The transverse-field Ising model on a truncated tetrahedron, at Γ = 0.5

With Pauli matrices on 12 sites, H = C − Γ Σ Xᵢ and C = Σ J ZᵢZⱼ over 18 bonds:
J = 1 on the path 1–2–…–12, 1–11, 1–12, 2–4, 3–9, 5–7, 6–12, 8–10
Bound the lowest energy E₀.

Bounds are rounded outwards (lower ones down, upper ones up), and the values g(b) are rounded down before they are summed. Errors come from the printed bounds.

C is least, −10, in 24 configurations, such as {1,3,4,6,7,10} down, which frustrates 3–4, 6–7, 8–9, 11–12. So −10 − 12×0.5 = −16 ≤ E₀ ≤ −10. Give each site half of its bonds' energy, of size at most ½Σ|J|. Xᵢ anticommutes with that, so E₀ ≥ −12×√(0.5² + 1.5²) ≥ −18.974. That ignores frustration. Sharing out only 0.2C, and bounding the rest by C's minimum, E₀ ≥ −0.8×10 − 12×√(0.5² + 0.3²) ≥ −14.998.

No off-diagonal element is positive, so E₀ ≥ min Hψ/ψ over configurations, for any ψ > 0 (Barta). Take ψ = r^(C/2) with r = 0.581. If flipping site i raises C by 2bᵢ, then Hψ/ψ = Σ g(bᵢ) with g(b) = −b/2 − 0.5×0.581ᵇ, which is at least −1.599 at b = 3, −0.791 at 1, −0.361 at −1, −1.05 at −3. The worst configuration at each value of C:
C | configurations | down spins of the worst | Hψ/ψ
−10 | 24 | {1,3,4,6,7,10} | 4g(3) + 8g(1) ≥ −12.724
−8 | 120 | {1,3,4,6,8} | 4g(3) + 6g(1) + 2g(−1) ≥ −11.864
−6 | 310 | {1,3,5,8} | 4g(3) + 4g(1) + 4g(−1) ≥ −11.004
−4 | 576 | {1,3,4,6,7} | 3g(3) + 5g(1) + 3g(−1) + g(−3) ≥ −10.885
−2 | 768 | {1,3,4,6} | 3g(3) + 4g(1) + 3g(−1) + 2g(−3) ≥ −11.144
0 | 720 | {1,4,6} | 3g(3) + 3g(1) + 3g(−1) + 3g(−3) ≥ −11.403
2 | 582 | {1,2,4,6} | g(3) + 5g(1) + 3g(−1) + 3g(−3) ≥ −9.787
4 | 480 | {1,3,4} | 2g(3) + 2g(1) + 4g(−1) + 4g(−3) ≥ −10.424
6 | 296 | {1,3} | 2g(3) + g(1) + 4g(−1) + 5g(−3) ≥ −10.683
8 | 120 | {1,2,3} | 3g(1) + 4g(−1) + 5g(−3) ≥ −9.067
10 | 66 | {2,3} | 3g(1) + 2g(−1) + 7g(−3) ≥ −10.445
12 | 32 | {1} | g(3) + 3g(−1) + 8g(−3) ≥ −11.082
18 | 2 | {} | 12g(−3) ≥ −12.6
So Barta's bound is E₀ ≥ −12.724.

The eigenvector certifies −11.68180 ≤ E₀ ≤ −11.68179. It has mean X ≈ 0.51, and weight ≈ 0.53 on the 24 minima of C. Optimized Barta and Rayleigh bounds, with sizes counted after symmetry, and errors from that upper end relative to the 1.68179 that it gains below −10:
  log ψ ∝ C (1 parameter): −12.712 (61%) and −11.501 (11%)
  a weight per bond (2 parameters): −12.057 (22%) and −11.538 (8.5%)
  + ZᵢZⱼ at distance 2 (3 parameters): −11.843 (9.6%) and −11.657 (1.5%)
  + all ZᵢZⱼ (5 parameters): −11.768 (5.1%) and −11.666 (0.94%)
  + any function of each bᵢ (6 parameters): −11.754 (4.3%) and −11.6734 (0.50%)
Minimizing ⟨H⟩ subject only to ⟨O†O⟩ ≥ 0 needs no enumeration. It gives −13.083 (83%; 16 moments) with O spanned by 1 and single Paulis, −12.223 (32%; 34 moments) with bond ZZ too and −11.785 (6.1%; 202 moments, 0.9 s) with all bond strings.

The two simple lower bounds at other fields, each retuned, with wC shared out among the sites and the rest bounded by C's minimum:
Γ | w | anticommutation ≥ | r | Barta ≥ | E₀ ≤
0.25 | 0.1 | −12.50 | 0.47 | −11.05 | −10.45
1 | 0.45 | −19.98 | 0.7001 | −16.98 | −15.57
3 | 1 | −40.25 | 0.8613 | −38.35 | −37.36
10 | 1 | −121.35 | 0.9527 | −120.81 | −120.43